# Completing a square for each off-diagonal term: 5 electrons in 4 orbitals of Si₄⁺ as a flat ring with equal angles and spacing 2.40 Å

Si₄⁺, as a flat ring with equal angles and spacing 2.40 Å. We keep 5 electrons in 4 localized ROHF/cc-pVDZ orbitals of the doublet, and freeze the other 50. Filled in the mean field: 1 = s(Si4), 2 = p(Si1) + p(Si2) + p(Si3) + p(Si4). Half filled: 3 = sp(Si1) − sp(Si3). Empty: 4 = p(Si2) − p(Si4). Only the repulsion integrals that round to at least 30 millihartree in size are kept, and the mean field of the others is included in h.

H = Σ h_pq E_pq + ½ Σ (pq|rs) (E_pq E_rs − δ_qr E_ps), where E_pq = a†_p↑ a_q↑ + a†_p↓ a_q↓. It is defined by these rounded integrals, in units of 10 millihartree, with h_pq = h_qp and (pq|rs) = (qp|rs) = (rs|pq). Any others are zero.
h11 = −180, h22 = −139, h33 = −129, h44 = −132, h24 = 13
(11|11) = 39, (11|22) = 23, (11|33) = 21, (11|44) = 29, (22|22) = 24, (22|33) = 21, (22|44) = 23, (33|33) = 25, (33|44) = 20, (44|44) = 27
(14|14) = 5, (24|24) = 6
(11|24) = −8, (44|24) = −3
(12|14) = −3

Proved bounds are rounded outwards, the gaps between them come from the printed numbers, and a number after “at most” is rounded up. Means, estimates and other approximate numbers below are rounded one at a time, so a list of them can miss its exact total in the last digit, and one that shows as zero may just be small. The bounds and gains that are used to compare choices come from unrounded coefficients, so a proof with rounded ones can differ from them. Choices that are combined are tuned again together, so their gains do not simply add.

The aim is to bound the lowest energy E with three up and two down electrons from below, by using the Cauchy–Schwarz inequality to trade every term that moves electrons for terms that only count them.

## A trial state

H is small enough to diagonalize numerically, so we use the ground state and its energy to choose a short trial state, allowing up to nine configurations and 30 determinants in all. For an upper bound, mix these configurations, where |22↑0⟩ means a†_1↑ a†_1↓ a†_2↑ a†_2↓ a†_3↑ acting on the vacuum, and so on:
φ1 = |22↑0⟩
φ2 = |20↑2⟩
φ3 = |02↑2⟩
The determinant |22↑0⟩ has the energy −2·180 − 2·139 − 129 + 39 + 24 + 4·23 + 2·21 + 2·21 = −528. By the Slater–Condon rules, the lower triangle of ⟨φi|H + 528|φj⟩ is
φ1: 0
φ2: 6, 29
φ3: 5, 0, 70
Take ψ = 50 φ1 − 10 φ2 − 3 φ3. Then ⟨ψ|H + 528|ψ⟩ = −3970 and ⟨ψ|ψ⟩ = 2609, so E ≤ −528 − 3970/2609 ≤ −529.52.

## The terms to pay for

Write a1 = a_1↑ and b1 = a_1↓, x1 = a1†a1 and y1 = b1†b1 for their occupations, x1′ = 1 − x1, and so on. Let D be the part of H that is diagonal in these occupations. Measured from −528, D has the values
|22↑0⟩ 0, |220↑⟩ 6, |2↑↓↑⟩ 6, |2↑20⟩ 7, |2↓↑↑⟩ 12, |2↑↑↓⟩ 12, |202↑⟩ 19, |2↑02⟩ 23, |↑2↓↑⟩ 26, |20↑2⟩ 29, |↓2↑↑⟩ 31, |↑2↑↓⟩ 31, |↑220⟩ 33, |↑202⟩ 36, |↓↑2↑⟩ 37, |↑↓2↑⟩ 38, |↓↑↑2⟩ 41, |↑↓↑2⟩ 41, |↑↑↓2⟩ 41, |↑↑2↓⟩ 43, |↑022⟩ 53, |02↑2⟩ 70, |022↑⟩ 73, |0↑22⟩ 81

The amplitude of a single hop can depend on the other occupations. Wherever the hop can act, we can rewrite it by using x + x′ = 1 and the fixed numbers of electrons: the x′ add up to 1 and the y add up to 2. We choose the form whose pieces will be cheapest, which usually means factors that are rarely 1 in ψ:
a4†a2: 13 − 5 x1 − 8 y1 − 3 y4 becomes 5 y1′ − 3 y2′ + 3 y3
b4†b2: 13 − 8 x1 − 5 y1 − 3 x4 becomes 5 x1′ + 5 y1′ − 3 x2′ − 3 x3′

The rest of H is then Σ t (X + X†), with these terms.

| term | X | t | 2t ⟨X⟩ in ψ |
| --- | --- | --- | --- |
| 1 | a1†b4†b1a2 | −3 | 0.00 |
| 2 | a4†b1†b2a1 | −3 | 0.00 |
| 3 | a1†b4†b1a4 | 5 | 0.00 |
| 4 | a2†b4†b1a1 | −3 | 0.00 |
| 5 | a4†b2†b1a1 | −3 | 0.00 |
| 6 | a2†b4†b2a4 | 6 | 0.00 |
| 7 | a4†b4†b1a1 | 5 | −0.57 |
| 8 | a4†b4†b2a2 | 6 | −2.30 |
| 9 | y1′a4†a2 | 5 | 0.00 |
| 10 | y2′a4†a2 | −3 | 0.00 |
| 11 | y3a4†a2 | 3 | 0.00 |
| 12 | x1′b4†b2 | 5 | 0.00 |
| 13 | y1′b4†b2 | 5 | 0.00 |
| 14 | x2′b4†b2 | −3 | 0.00 |
| 15 | x3′b4†b2 | −3 | 0.00 |

## Choosing how to factor each term

If X = ±A†B, and α and β are positive with αβ ≥ t², then
α A†A + β B†B + t (X + X†) = (αA ± tB)†(αA ± tB)/α + (β − t²/α) B†B ≥ 0.
So the term can be traded for −α A†A − β B†B, which is diagonal. In a state where these two have the means p and q, the best ratio is α/β = q/p, and the trade costs 2|t| √(pq). We want the factoring with the smallest pq, among those with at most two fermion operators in each factor. To estimate p and q, use ψ, adding 0.001 to the probability of every determinant, without normalizing again, so that none is free.

Term 6, a2†b4†b2a4:
(b4a2)†(b2a4): ⟨x2y4⟩ ≈ 0.0124 and ⟨x4y2⟩ ≈ 0.0124, which costs about 0.15
−(b2†a2)†(b4†a4): ⟨x2y2′⟩ ≈ 0.009 and ⟨x4y4′⟩ ≈ 0.009, which costs about 0.11
(a4†a2)†(b4†b2): ⟨x2x4′⟩ ≈ 0.964 and ⟨y2y4′⟩ ≈ 0.966, which costs about 11.58
(b2†b4)†(a2†a4): ⟨y2′y4⟩ ≈ 0.046 and ⟨x2′x4⟩ ≈ 0.044, which costs about 0.54
−(a4†b4)†(a2†b2): ⟨x4′y4⟩ ≈ 0.003 and ⟨x2′y2⟩ ≈ 0.003, which costs about 0.04
(a4†b2†)†(a2†b4†): ⟨x4′y2′⟩ ≈ 0.003 and ⟨x2′y4′⟩ ≈ 0.003, which costs about 0.04
Take −(a4†b4)†(a2†b2).

Term 7, a4†b4†b1a1:
(b4a4)†(b1a1): ⟨x4y4⟩ ≈ 0.0508 and ⟨x1y1⟩ ≈ 1.0056, which costs about 2.26
−(b1†a4)†(b4†a1): ⟨x4y1′⟩ ≈ 0.0124 and ⟨x1y4′⟩ ≈ 0.9672, which costs about 1.10
(a1†a4)†(b4†b1): ⟨x1′x4⟩ ≈ 0.00945 and ⟨y1y4′⟩ ≈ 0.96622, which costs about 0.96
(b1†b4)†(a4†a1): ⟨y1′y4⟩ ≈ 0.0114 and ⟨x1x4′⟩ ≈ 0.9642, which costs about 1.05
−(a1†b4)†(a4†b1): ⟨x1′y4⟩ ≈ 0.00645 and ⟨x4′y1⟩ ≈ 0.96122, which costs about 0.79
(a1†b1†)†(a4†b4†): ⟨x1′y1′⟩ ≈ 0.00645 and ⟨x4′y4′⟩ ≈ 0.96122, which costs about 0.79
Take −(a1†b4)†(a4†b1).

Term 8, a4†b4†b2a2:
(b4a4)†(b2a2): ⟨x4y4⟩ ≈ 0.0508 and ⟨x2y2⟩ ≈ 0.9707, which costs about 2.66
−(b2†a4)†(b4†a2): ⟨x4y2′⟩ ≈ 0.0473 and ⟨x2y4′⟩ ≈ 0.9672, which costs about 2.57
(a2†a4)†(b4†b2): ⟨x2′x4⟩ ≈ 0.0443 and ⟨y2y4′⟩ ≈ 0.9662, which costs about 2.48
(b2†b4)†(a4†a2): ⟨y2′y4⟩ ≈ 0.0463 and ⟨x2x4′⟩ ≈ 0.9642, which costs about 2.54
−(a2†b4)†(a4†b2): ⟨x2′y4⟩ ≈ 0.0413 and ⟨x4′y2⟩ ≈ 0.9612, which costs about 2.39
(a2†b2†)†(a4†b4†): ⟨x2′y2′⟩ ≈ 0.0413 and ⟨x4′y4′⟩ ≈ 0.9612, which costs about 2.39
Take −(a2†b4)†(a4†b2).

Term 10, y2′a4†a2:
(b2†a4)†(b2†a2): ⟨x4y2′⟩ ≈ 0.047 and ⟨x2y2′⟩ ≈ 0.009, which costs about 0.12
−(a2†b2†)†(a4†b2†): ⟨x2′y2′⟩ ≈ 0.041 and ⟨x4′y2′⟩ ≈ 0.003, which costs about 0.07
(y2′)†(a4†a2): ⟨y2′⟩ ≈ 0.050 and ⟨x2x4′⟩ ≈ 0.964, which costs about 1.32
(a2†a4)†(y2′): ⟨x2′x4⟩ ≈ 0.044 and ⟨y2′⟩ ≈ 0.050, which costs about 0.28
Take −(a2†b2†)†(a4†b2†).

Term 13, y1′b4†b2:
(b1†b4)†(b1†b2): ⟨y1′y4⟩ ≈ 0.011 and ⟨y1′y2⟩ ≈ 0.011, which costs about 0.11
−(b1†b2†)†(b1†b4†): ⟨y1′y2′⟩ ≈ 0.004 and ⟨y1′y4′⟩ ≈ 0.004, which costs about 0.04
(y1′)†(b4†b2): ⟨y1′⟩ ≈ 0.0154 and ⟨y2y4′⟩ ≈ 0.9662, which costs about 1.22
(b2†b4)†(y1′): ⟨y2′y4⟩ ≈ 0.0463 and ⟨y1′⟩ ≈ 0.0154, which costs about 0.27
Take −(b1†b2†)†(b1†b4†).

## Balancing the squares

Factor the other terms by the same rule. The bound will be the lowest value of what is left of D, so no determinant may be lowered too far. Each proof is tuned with a small margin for rounding and a slight preference for small α and β, which can lower its bound a little. With the ratios that suit ψ, |↓↑↑2⟩ would be left at about −33.0. Shifting the ratios numerically, to make the lowest value as high as possible, gives these.

| term | t | X | α A†A | β B†B | slack in ψ |
| --- | --- | --- | --- | --- | --- |
| 1 | −3 | (a2†b1†)†(a1†b4†) | 0.9 x2′y1′ | 10 x1′y4′ | 0.00 |
| 2 | −3 | (a1†b2†)†(a4†b1†) | 1.08 x1′y2′ | 8.41 x4′y1′ | 0.00 |
| 3 | 5 | −(a4†b4)†(a1†b1) | 4.54 x4′y4 | 5.51 x1′y1 | 0.00 |
| 4 | −3 | (a1†b1†)†(a2†b4†) | 4.15 x1′y1′ | 2.17 x2′y4′ | 0.01 |
| 5 | −3 | (a1†b1†)†(a4†b2†) | 32 x1′y1′ | 0.29 x4′y2′ | 0.11 |
| 6 | 6 | −(a4†b4)†(a2†b2) | 5.12 x4′y4 | 7.04 x2′y2 | 0.00 |
| 7 | 5 | −(a1†b4)†(a4†b1) | 34 x1′y4 | 0.74 x4′y1 | 0.25 |
| 8 | 6 | −(a2†b4)†(a4†b2) | 26.4 x2′y4 | 1.37 x4′y2 | 0.02 |
| 9 | 5 | −(a2†b1†)†(a4†b1†) | 1.86 x2′y1′ | 13.5 x4′y1′ | 0.00 |
| 10 | −3 | −(a2†b2†)†(a4†b2†) | 2.65 x2′y2′ | 3.4 x4′y2′ | 0.10 |
| 11 | 3 | −(a2†b3)†(a4†b3) | 3 x2′y3 | 3 x4′y3 | 0.00 |
| 12 | 5 | −(a1†b2†)†(a1†b4†) | 1.45 x1′y2′ | 17.3 x1′y4′ | 0.00 |
| 13 | 5 | −(b1†b2†)†(b1†b4†) | 5 y1′y2′ | 5 y1′y4′ | 0.00 |
| 14 | −3 | (a2†b4)†(a2†b2) | 1.87 x2′y4 | 4.82 x2′y2 | 0.07 |
| 15 | −3 | (a3†b4)†(a3†b2) | 3 x3′y4 | 3 x3′y2 | 0.00 |

What is left of D is
|22↑0⟩ −2.11, |220↑⟩ 3, |2↑↓↑⟩ 6, |2↑20⟩ −0.43, |2↓↑↑⟩ −2.03, |2↑↑↓⟩ −2.09, |202↑⟩ 11.18, |2↑02⟩ 20, |↑2↓↑⟩ 18, |20↑2⟩ −1.92, |↓2↑↑⟩ −1.81, |↑2↑↓⟩ −1.94, |↑220⟩ 1.72, |↑202⟩ 30, |↓↑2↑⟩ 1.66, |↑↓2↑⟩ 13.21, |↓↑↑2⟩ −1.04, |↑↓↑2⟩ −1.89, |↑↑↓2⟩ 33, |↑↑2↓⟩ −0.26, |↑022⟩ 11.32, |02↑2⟩ −0.15, |022↑⟩ 4.55, |0↑22⟩ 3.32
Its lowest value gives E ≥ −528 − 2.11 = −530.11. That is at most 0.59 below the upper bound. The slacks in the table account for 0.56, and determinants that are left above the lowest for 0.01. Rounding accounts for the remaining 0.02.

## Looking for better squares

No ratios can do much better with these squares, because they can't rule out a mixture of determinants with about these probabilities, in which the terms lower the energy by as much as the squares allow:
|22↑0⟩ 0.908, |2↓↑↑⟩ 0.00035, |2↑↑↓⟩ 0.022, |20↑2⟩ 0.029, |↓2↑↑⟩ 0.0015, |↑2↑↓⟩ 0.0024, |↓↑↑2⟩ 0.019, |↑↓↑2⟩ 0.017, |02↑2⟩ 0.00018
These are rounded, and any under 0.000001 are left out, so they may not add up to exactly 1.

A new square can help only if it rules that mixture out.
- Another factoring can help only if its pq is smaller for the mixture.
- Putting 1 = a†a + aa† between A† and B, for any spin orbital, gives factors with one more fermion operator, which lower fewer determinants.
- A square of two products lets its term lower the energy, whatever its sign in ψ. If the term doesn't really lower the energy, add a third product that cancels the other two on ψ. Its cross terms change other terms' coefficients.

For each term, we scan all the other factorings, and all the ways to insert 1 just once in its present factoring, to find which cost least for the mixture. We also scan the terms' factors for a third product that cancels well. The candidates are the most promising few of each kind, judged by their costs and by the terms' signs in ψ.

With the best unrounded ratios, the squares so far give about −530.07. Here are the candidates that the scan picks, with costs from the unrounded probabilities, and each with the rise from that when all the ratios are balanced again (computed, not proved).
1. Insert y4 + y4′ in term 6, for −(y4a4†)†(a2†b4†b2). Its cost for the mixture goes from 0.25 to 0.04. Rise: 0.04.
2. Factor some of term 7 as (a1†b1†)†(a4†b4†). Its cost for the mixture goes from 1.33 to 0.13. Rise: 0.34.
3. Insert y1 + y1′ in term 7, for −(a1†b1†b4)†(y1a4†). Its cost for the mixture goes from 1.33 to 0.13. Rise: 0.34.
4. Factor some of term 8 as (a2†b2†)†(a4†b4†). Its cost for the mixture goes from 2.47 to 1.95. Rise: 0.05.
5. Insert y2 + y2′ in term 8, for −(a2†b2†b4)†(y2a4†). Its cost for the mixture goes from 2.47 to 1.95. Rise: 0.05.
We add them in turn, largest rise first, and keep up to four that each gain more than 0.03 plus 6% of the gap to the upper bound, both alone and on top of those already kept. If together they close less than 15% of that gap, we keep none.
Take candidate 2, for a bound of about −529.73.

We scan again, and try five candidates, but none adds enough to keep. The best would raise the bound by about 0.01 (computed, not proved).

## The improved proof

| term | t | X | α A†A | β B†B | slack in ψ |
| --- | --- | --- | --- | --- | --- |
| 1 | −3 | (a2†b1†)†(a1†b4†) | 1.26 x2′y1′ | 7.16 x1′y4′ | 0.00 |
| 2 | −3 | (a1†b2†)†(a4†b1†) | 1.83 x1′y2′ | 4.93 x4′y1′ | 0.00 |
| 3 | 5 | −(a4†b4)†(a1†b1) | 1.28 x4′y4 | 19.6 x1′y1 | 0.00 |
| 4 | −3 | (a1†b1†)†(a2†b4†) | 3.8 x1′y1′ | 2.37 x2′y4′ | 0.01 |
| 5 | −3 | (a1†b1†)†(a4†b2†) | 4.97 x1′y1′ | 1.82 x4′y2′ | 0.02 |
| 6 | 6 | −(a4†b4)†(a2†b2) | 5.84 x4′y4 | 6.17 x2′y2 | 0.00 |
| 7 | 1.2 | −(a1†b4)†(a4†b1) | 15 x1′y4 | 0.1 x4′y1 | 0.01 |
| 7 | 3.8 | (a1†b1†)†(a4†b4†) | 47 x1′y1′ | 0.31 x4′y4′ | 0.02 |
| 8 | 6 | −(a2†b4)†(a4†b2) | 26.9 x2′y4 | 1.34 x4′y2 | 0.02 |
| 9 | 5 | −(a2†b1†)†(a4†b1†) | 1.31 x2′y1′ | 19.2 x4′y1′ | 0.00 |
| 10 | −3 | −(a2†b2†)†(a4†b2†) | 1.93 x2′y2′ | 4.68 x4′y2′ | 0.07 |
| 11 | 3 | −(a2†b3)†(a4†b3) | 4.95 x2′y3 | 1.82 x4′y3 | 0.00 |
| 12 | 5 | −(a1†b2†)†(a1†b4†) | 4.92 x1′y2′ | 5.09 x1′y4′ | 0.00 |
| 13 | 5 | −(b1†b2†)†(b1†b4†) | 4.25 y1′y2′ | 5.89 y1′y4′ | 0.00 |
| 14 | −3 | (a2†b4)†(a2†b2) | 1.75 x2′y4 | 5.15 x2′y2 | 0.07 |
| 15 | −3 | (a3†b4)†(a3†b2) | 3 x3′y4 | 3 x3′y2 | 0.00 |

What is left of D is
|22↑0⟩ −1.75, |220↑⟩ 3, |2↑↓↑⟩ 6, |2↑20⟩ −1.73, |2↓↑↑⟩ −1.69, |2↑↑↓⟩ −1.72, |202↑⟩ 9.75, |2↑02⟩ 20, |↑2↓↑⟩ 17.11, |20↑2⟩ −1.58, |↓2↑↑⟩ −0.85, |↑2↑↓⟩ −1.59, |↑220⟩ −0.49, |↑202⟩ 30, |↓↑2↑⟩ −1.6, |↑↓2↑⟩ 10.9, |↓↑↑2⟩ −0.35, |↑↓↑2⟩ −1.54, |↑↑↓2⟩ 33.75, |↑↑2↓⟩ −0.82, |↑022⟩ 10.65, |02↑2⟩ −0.77, |022↑⟩ −0.91, |0↑22⟩ −0.77
Its lowest value gives E ≥ −528 − 1.75 = −529.75. That is at most 0.23 below the upper bound. The slacks in the table account for 0.22, and determinants that are left above the lowest for 0.01.

## Result

So −529.75 ≤ E ≤ −529.52 is proved for this Hamiltonian. The window is 0.23 wide (about 2.3 millihartree), against the 1.52 by which the upper bound lies below the lowest determinant. Diagonalizing in floating point gives E ≈ −529.54, which isn't part of the proof.

# The same method for one C–N σ bond and one C–S π bond of thioformamide with its H4–N–C–S dihedral at 120°

Thioformamide (CH₃NS, SMILES NC=S), turned about its N–C bond so that the dihedral H4–N–C–S is 120° (from 0°). Bond lengths in Å: N–C 1.34; C–S 1.63. We keep 4 electrons in 4 localized RHF/def2-SVP orbitals, and freeze the other 28. Filled in the mean field: 1 = σ(N–C), 2 = π(C–S). Empty: 3 = π*(C–S), 4 = σ*(N–C). Only the repulsion integrals that round to at least 40 millihartree in size are kept, and the mean field of the others is included in h.

H = Σ h_pq E_pq + ½ Σ (pq|rs) (E_pq E_rs − δ_qr E_ps), where E_pq = a†_p↑ a_q↑ + a†_p↓ a_q↓. It is defined by these rounded integrals, in units of 5 millihartree, with h_pq = h_qp and (pq|rs) = (qp|rs) = (rs|pq). Any others are zero.
h11 = −488, h22 = −287, h33 = −277, h44 = −235, h12 = 1, h14 = 10, h23 = −47
(11|11) = 163, (11|22) = 63, (11|33) = 87, (11|44) = 143, (22|22) = 82, (22|33) = 78, (22|44) = 66, (33|33) = 91, (33|44) = 90, (44|44) = 139
(14|14) = 33, (23|23) = 22
(11|14) = 10, (11|23) = 23, (22|14) = −10, (33|14) = −13, (33|23) = 14, (44|23) = 24

The aim is to bound the lowest energy E with two up and two down electrons from below, by using the Cauchy–Schwarz inequality to trade every term that moves electrons for terms that only count them.

## A trial state

H is small enough to diagonalize numerically, so we use the ground state and its energy to choose a short trial state, allowing up to nine configurations and 30 determinants in all. For an upper bound, mix these configurations, where |2↑↓0⟩ means a†_1↑ a†_1↓ a†_2↑ a†_3↓ acting on the vacuum, and so on:
φ1 = |2200⟩
φ2 = |2020⟩
φ3 = |0202⟩
φ4 = |2↑↓0⟩ − |2↓↑0⟩
φ5 = |0022⟩
The determinant |2200⟩ has the energy −2·488 − 2·287 + 163 + 82 + 4·63 = −1053. By the Slater–Condon rules, the lower triangle of ⟨φi|H + 1053|φj⟩ is
φ1: 0
φ2: 22, 125
φ3: 33, 0, 494
φ4: −2, 26, 0, 152
φ5: 0, 33, 22, 0, 619
Take ψ = 100 φ1 − 18 φ2 − 7 φ3 + 4 φ4 + φ5. Then ⟨ψ|H + 1053|ψ⟩ = −64483 and ⟨ψ|ψ⟩ = 10406, so E ≤ −1053 − 64483/10406 ≤ −1059.19.

## The terms to pay for

The ground state can be taken even or odd under reversing all spins. Then a term and its mirror image have the same mean, so we add their coefficients, and we average over each determinant and its mirror image. Measured from −1053, D has the values
|2200⟩ 0, |2↑↓0⟩ 54, |2020⟩ 125, |↑2↓0⟩ 143, |2↑0↓⟩ 163, |↑↓20⟩ 186, |↑↓↓↑⟩ 238, |↑20↓⟩ 239, |20↑↓⟩ 245, |↑↓↑↓⟩ 293, |↑↑↓↓⟩ 293, |↑02↓⟩ 364, |0220⟩ 366, |↑↓02⟩ 395, |02↑↓⟩ 405, |2002⟩ 415, |0↑2↓⟩ 448, |↑0↓2⟩ 477, |0202⟩ 494, |0↑↓2⟩ 548, |0022⟩ 619

The amplitude of a single hop can depend on the other occupations. Wherever the hop can act, we can rewrite it by using x + x′ = 1 and the fixed numbers of electrons: the x add up to 2 and the y add up to 2. We choose the form whose pieces will be cheapest, which usually means factors that are rarely 1 in ψ:
a2†a1: 2 becomes 2 x3′ + 2 x3
a3†a2: −94 + 46 x1 + 46 y1 + 28 y3 + 48 x4 + 48 y4 becomes 2 x1′ − 18 y1′ + 26 y2′ − 2 y2 + 20 y4
a4†a1: 20 + 20 y1 − 20 x2 − 20 y2 − 26 x3 − 26 y3 becomes −40 y1′ − 6 x2′ − 6 y3 + 20 y4

The rest of H is then Σ t (X + X†), with these terms.

| term | X | t | 2t ⟨X⟩ in ψ |
| --- | --- | --- | --- |
| 1 | a1†b4†b1a4 | 33 | 0.00 |
| 2 | a2†b3†b2a3 | 22 | 0.07 |
| 3 | a3†b3†b2a2 | 22 | −7.64 |
| 4 | a4†b4†b1a1 | 33 | −4.55 |
| 5 | x3a2†a1 | 2 | 0.00 |
| 6 | x3′a2†a1 | 2 | 0.00 |
| 7 | x1′a3†a2 | 2 | 0.00 |
| 8 | y1′a3†a2 | −18 | 0.00 |
| 9 | y2a3†a2 | −2 | −0.15 |
| 10 | y2′a3†a2 | 26 | −0.36 |
| 11 | y4a3†a2 | 20 | 0.00 |
| 12 | y1′a4†a1 | −40 | 0.00 |
| 13 | x2′a4†a1 | −6 | 0.00 |
| 14 | y3a4†a1 | −6 | 0.00 |
| 15 | y4a4†a1 | 20 | 0.00 |

## Choosing how to factor each term

Term 1, a1†b4†b1a4:
(b4a1)†(b1a4): ⟨x1y4⟩ ≈ 0.009 and ⟨x4y1⟩ ≈ 0.009, which costs about 0.59
−(b1†a1)†(b4†a4): ⟨x1y1′⟩ ≈ 0.009 and ⟨x4y4′⟩ ≈ 0.009, which costs about 0.59
(a4†a1)†(b4†b1): ⟨x1x4′⟩ ≈ 1.007195 and ⟨y1y4′⟩ ≈ 1.007195, which costs about 66.47
(b1†b4)†(a1†a4): ⟨y1′y4⟩ ≈ 0.0168 and ⟨x1′x4⟩ ≈ 0.0168, which costs about 1.11
−(a4†b4)†(a1†b1): ⟨x4′y4⟩ ≈ 0.009 and ⟨x1′y1⟩ ≈ 0.009, which costs about 0.59
(a4†b1†)†(a1†b4†): ⟨x4′y1′⟩ ≈ 0.009 and ⟨x1′y4′⟩ ≈ 0.009, which costs about 0.59
Take (b4a1)†(b1a4).

Term 3, a3†b3†b2a2:
(b3a3)†(b2a2): ⟨x3y3⟩ ≈ 0.0402 and ⟨x2y2⟩ ≈ 0.9747, which costs about 8.71
−(b2†a3)†(b3†a2): ⟨x3y2′⟩ ≈ 0.0402 and ⟨x2y3′⟩ ≈ 0.9747, which costs about 8.71
(a2†a3)†(b3†b2): ⟨x2′x3⟩ ≈ 0.04477 and ⟨y2y3′⟩ ≈ 0.97923, which costs about 9.21
(b2†b3)†(a3†a2): ⟨y2′y3⟩ ≈ 0.04477 and ⟨x2x3′⟩ ≈ 0.97923, which costs about 9.21
−(a2†b3)†(a3†b2): ⟨x2′y3⟩ ≈ 0.0402 and ⟨x3′y2⟩ ≈ 0.9747, which costs about 8.71
(a2†b2†)†(a3†b3†): ⟨x2′y2′⟩ ≈ 0.0402 and ⟨x3′y3′⟩ ≈ 0.9747, which costs about 8.71
Take (b3a3)†(b2a2).

Term 4, a4†b4†b1a1:
(b4a4)†(b1a1): ⟨x4y4⟩ ≈ 0.0138 and ⟨x1y1⟩ ≈ 1.0042, which costs about 7.77
−(b1†a4)†(b4†a1): ⟨x4y1′⟩ ≈ 0.0138 and ⟨x1y4′⟩ ≈ 1.0042, which costs about 7.77
(a1†a4)†(b4†b1): ⟨x1′x4⟩ ≈ 0.0168 and ⟨y1y4′⟩ ≈ 1.0072, which costs about 8.59
(b1†b4)†(a4†a1): ⟨y1′y4⟩ ≈ 0.0168 and ⟨x1x4′⟩ ≈ 1.0072, which costs about 8.59
−(a1†b4)†(a4†b1): ⟨x1′y4⟩ ≈ 0.0138 and ⟨x4′y1⟩ ≈ 1.0042, which costs about 7.77
(a1†b1†)†(a4†b4†): ⟨x1′y1′⟩ ≈ 0.0138 and ⟨x4′y4′⟩ ≈ 1.0042, which costs about 7.77
Take (b4a4)†(b1a1).

Term 11, y4a3†a2:
(b4a3)†(b4a2): ⟨x3y4⟩ ≈ 0.009 and ⟨x2y4⟩ ≈ 0.014, which costs about 0.45
−(a2†b4)†(a3†b4): ⟨x2′y4⟩ ≈ 0.009 and ⟨x3′y4⟩ ≈ 0.014, which costs about 0.45
(y4)†(a3†a2): ⟨y4⟩ ≈ 0.0228 and ⟨x2x3′⟩ ≈ 0.9792, which costs about 5.98
(a2†a3)†(y4): ⟨x2′x3⟩ ≈ 0.0448 and ⟨y4⟩ ≈ 0.0228, which costs about 1.28
Take (b4a3)†(b4a2).

Term 12, y1′a4†a1:
(b1†a4)†(b1†a1): ⟨x4y1′⟩ ≈ 0.0138 and ⟨x1y1′⟩ ≈ 0.0090, which costs about 0.89
−(a1†b1†)†(a4†b1†): ⟨x1′y1′⟩ ≈ 0.0138 and ⟨x4′y1′⟩ ≈ 0.0090, which costs about 0.89
(y1′)†(a4†a1): ⟨y1′⟩ ≈ 0.0228 and ⟨x1x4′⟩ ≈ 1.0072, which costs about 12.12
(a1†a4)†(y1′): ⟨x1′x4⟩ ≈ 0.0168 and ⟨y1′⟩ ≈ 0.0228, which costs about 1.57
Take (b1†a4)†(b1†a1).

## Balancing the squares

Factor the other terms by the same rule. With the ratios that suit ψ, |↑↓20⟩ would be left at about −27.3. Shifting the ratios numerically, to make the lowest value as high as possible, gives these.

| term | t | X | α A†A | β B†B | slack in ψ |
| --- | --- | --- | --- | --- | --- |
| 1 | 33 | (b4a1)†(b1a4) | 33 x1y4 | 33 x4y1 | 0.00 |
| 2 | 22 | (b3a2)†(b2a3) | 22 x2y3 | 22 x3y2 | 0.14 |
| 3 | 22 | (b3a3)†(b2a2) | 110 x3y3 | 4.4 x2y2 | 0.04 |
| 4 | 33 | (b4a4)†(b1a1) | 273 x4y4 | 3.99 x1y1 | 0.73 |
| 5 | 2 | (a3a2)†(a3a1) | 4.6 x2x3 | 0.87 x1x3 | 0.03 |
| 6 | 2 | −(a1†a3†)†(a2†a3†) | 2 x1′x3′ | 2 x2′x3′ | 0.01 |
| 7 | 2 | −(a1†a2†)†(a1†a3†) | 6.5 x1′x2′ | 0.62 x1′x3′ | 0.00 |
| 8 | −18 | (b1†a3)†(b1†a2) | 2.27 x3y1′ | 143 x2y1′ | 0.67 |
| 9 | −2 | (b2a3)†(b2a2) | 25 x3y2 | 0.16 x2y2 | 0.04 |
| 10 | 26 | (b2†a3)†(b2†a2) | 16.33 x3y2′ | 41.4 x2y2′ | 0.21 |
| 11 | 20 | (b4a3)†(b4a2) | 65.8 x3y4 | 6.08 x2y4 | 0.03 |
| 12 | −40 | (b1†a4)†(b1†a1) | 52.1 x4y1′ | 30.72 x1y1′ | 0.25 |
| 13 | −6 | (a1†a2†)†(a2†a4†) | 42 x1′x2′ | 0.86 x2′x4′ | 0.03 |
| 14 | −6 | (b3a4)†(b3a1) | 42 x4y3 | 0.86 x1y3 | 0.03 |
| 15 | 20 | (b4a4)†(b4a1) | 13.94 x4y4 | 28.7 x1y4 | 0.07 |

What is left of D is
|2200⟩ −8.55, |2↑↓0⟩ −6.485, |2020⟩ −7.91, |↑2↓0⟩ 14.35, |2↑0↓⟩ 86.92, |↑↓20⟩ −7.455, |↑↓↓↑⟩ 107.055, |↑20↓⟩ 95.88, |20↑↓⟩ 129.3, |↑↓↑↓⟩ 117.88, |↑↑↓↓⟩ 75.87, |↑02↓⟩ 94.38, |0220⟩ 32.57, |↑↓02⟩ −6.75, |02↑↓⟩ 135.205, |2002⟩ 27.37, |0↑2↓⟩ 91.325, |↑0↓2⟩ 13.555, |0202⟩ −1.3, |0↑↓2⟩ −1.375, |0022⟩ −4.94
Its lowest value gives E ≥ −1053 − 8.55 = −1061.55. That is at most 2.36 below the upper bound. The slacks in the table account for 2.28, and determinants that are left above the lowest for 0.06. Rounding accounts for the remaining 0.02.

## Looking for better squares

No ratios can do much better with these squares, because they can't rule out a mixture of determinants with about these probabilities, each including its mirror image, in which the terms lower the energy by as much as the squares allow:
|2200⟩ 0.949, |2020⟩ 0.025, |↑↓20⟩ 0.012, |↑↓02⟩ 0.013, |0202⟩ 0.000093, |0022⟩ 0.00062
These are rounded, and any under 0.000001 are left out, so they may not add up to exactly 1.

With the best unrounded ratios, the squares so far give about −1061.49. Here are the candidates that the scan picks, with costs from the unrounded probabilities, and each with the rise from that when all the ratios are balanced again (computed, not proved).
1. Square b3a2 + b2a3 − 0.08 b2a2 for term 2. That term's full cost for the mixture is 0.25, and it contributes 0.07 in ψ. Rise: 0.16.
2. Factor some of term 3 as (a2†b2†)†(a3†b3†). Its cost for the mixture goes from 8.30 to 6.95. Rise: 0.07.
3. Insert x1 + x1′ in term 3, for (b3a3a1)†(b2a2a1) + (a1†b3a3)†(a1†b2a2). Its cost for the mixture goes from 8.30 to 7.59. Rise: 0.10.
4. Factor some of term 4 as (a1†b1†)†(a4†b4†). Its cost for the mixture goes from 7.72 to 1.75. Rise: 0.94.
5. Insert x1 + x1′ in term 4, for −(a1†b4a4)†(x1b1). Its cost for the mixture goes from 7.72 to 5.60. Rise: 0.98.
6. Insert x1 + x1′ in term 10, for (b2†a3a1)†(b2†a2a1) + (a1†b2†a3)†(a1†b2†a2). Its cost for the mixture goes from 1.03 to 0.46. Rise: 0.20.
7. Square b2†a3 + b2†a2 − 0.14 b3†a2 for term 10. That term's full cost for the mixture is 1.03, and it contributes −0.36 in ψ. Rise: 0.10.
Take candidate 5, for a bound of about −1060.51.

What can't be ruled out now is a mixture of determinants with about these probabilities, each including its mirror image, in which the terms lower the energy by as much as the squares allow:
|2200⟩ 0.956, |2020⟩ 0.015, |↑↓20⟩ 0.022, |↑↓02⟩ 0.00016, |0202⟩ 0.0035, |0022⟩ 0.0035
These are rounded, and any under 0.000001 are left out, so they may not add up to exactly 1.

With the best unrounded ratios, the squares so far give about −1060.51. Here are the candidates that the scan picks, with costs from the unrounded probabilities, and each with the rise from that when all the ratios are balanced again (computed, not proved).
1. Square b3a2 + b2a3 − 0.08 b2a2 for term 2. That term's full cost for the mixture is 0.48, and it contributes 0.07 in ψ. Rise: 0.30.
2. Factor some of term 3 as (a2†b2†)†(a3†b3†). Its cost for the mixture goes from 8.60 to 5.81. Rise: 0.38.
3. Insert x1 + x1′ in term 3, for (b3a3a1)†(b2a2a1) + (a1†b3a3)†(a1†b2a2). Its cost for the mixture goes from 8.60 to 7.19. Rise: 0.38.
4. Factor some of term 10 as −(a2†b2†)†(a3†b2†). Its cost for the mixture goes from 0.93 to 0.06. Rise: 0.32.
5. Insert x3 + x3′ in term 10, for −(x3b2†)†(a3†b2†a2). Its cost for the mixture goes from 0.93 to 0.08. Rise: 0.30.
6. Square b2†a3 + b2†a2 − 0.14 b3†a2 for term 10. That term's full cost for the mixture is 0.93, and it contributes −0.36 in ψ. Rise: 0.04.
7. Insert y4 + y4′ in term 12, for (b1†b4a4)†(b1†b4a1) + (b1†b4†a4)†(b1†b4†a1). Its cost for the mixture goes from 0.70 to 0.06. Rise: 0.38.
Take candidates 1 and 2, for a bound of about −1059.88. The other large rises overlap with these.

We allow only two rounds, so we stop here.

## The improved proof

With |A|² = A†A, subtract
12.5|b3a2 + b2a3 − 0.08 b2a2|², which takes 12.5 x2y3 + 12.5 x3y2 + 0.08 x2y2 from D
That leaves t = 9.5 for term 2 and t = 0 for term 9.

| term | t | X | α A†A | β B†B | slack in ψ |
| --- | --- | --- | --- | --- | --- |
| 1 | 33 | (b4a1)†(b1a4) | 33 x1y4 | 33 x4y1 | 0.00 |
| 2 | 9.5 | (b3a2)†(b2a3) | 9.5 x2y3 | 9.5 x3y2 | 0.06 |
| 3 | 8.8 | (b3a3)†(b2a2) | 45.8 x3y3 | 1.7 x2y2 | 0.02 |
| 3 | 13.2 | (a2†b2†)†(a3†b3†) | 68.9 x2′y2′ | 2.53 x3′y3′ | 0.01 |
| 4 | 33 | −(a1†b4a4)†(x1b1) | 416 x1′x4y4 | 2.62 x1y1 | 0.05 |
| 5 | 2 | (a3a2)†(a3a1) | 34 x2x3 | 0.12 x1x3 | 0.00 |
| 6 | 2 | −(a1†a3†)†(a2†a3†) | 1.12 x1′x3′ | 3.6 x2′x3′ | 0.01 |
| 7 | 2 | −(a1†a2†)†(a1†a3†) | 1.49 x1′x2′ | 2.7 x1′x3′ | 0.01 |
| 8 | −18 | (b1†a3)†(b1†a2) | 11.54 x3y1′ | 28.1 x2y1′ | 0.13 |
| 10 | 26 | (b2†a3)†(b2†a2) | 9.95 x3y2′ | 68 x2y2′ | 0.06 |
| 11 | 20 | (b4a3)†(b4a2) | 14.82 x3y4 | 27 x2y4 | 0.13 |
| 12 | −40 | (b1†a4)†(b1†a1) | 13.23 x4y1′ | 121 x1y1′ | 0.06 |
| 13 | −6 | (a1†a2†)†(a2†a4†) | 17.6 x1′x2′ | 2.05 x2′x4′ | 0.07 |
| 14 | −6 | (b3a4)†(b3a1) | 17.6 x4y3 | 2.05 x1y3 | 0.07 |
| 15 | 20 | (b4a4)†(b4a1) | 6.24 x4y4 | 64.2 x1y4 | 0.03 |

What is left of D is
|2200⟩ −6.93, |2↑↓0⟩ −6.73, |2020⟩ −6.49, |↑2↓0⟩ 26.645, |2↑0↓⟩ 43.45, |↑↓20⟩ −6.155, |↑↓↓↑⟩ 82.375, |↑20↓⟩ 79.63, |20↑↓⟩ 83.285, |↑↓↑↓⟩ 86.425, |↑↑↓↓⟩ 73.28, |↑02↓⟩ 80.115, |0220⟩ 200.78, |↑↓02⟩ −5.195, |02↑↓⟩ 292.115, |2002⟩ 200.91, |0↑2↓⟩ 252.765, |↑0↓2⟩ 28.09, |0202⟩ −4.7, |0↑↓2⟩ −4.455, |0022⟩ −4.17
Its lowest value gives E ≥ −1053 − 6.93 = −1059.93. That is at most 0.74 below the upper bound. The slacks in the table account for 0.71, the squares of three products for 0.00, and determinants that are left above the lowest for 0.03.

## Result

So −1059.93 ≤ E ≤ −1059.19 is proved for this Hamiltonian. The window is 0.74 wide (about 3.7 millihartree), against the 6.19 by which the upper bound lies below the lowest determinant. Diagonalizing in floating point gives E ≈ −1059.22, which isn't part of the proof.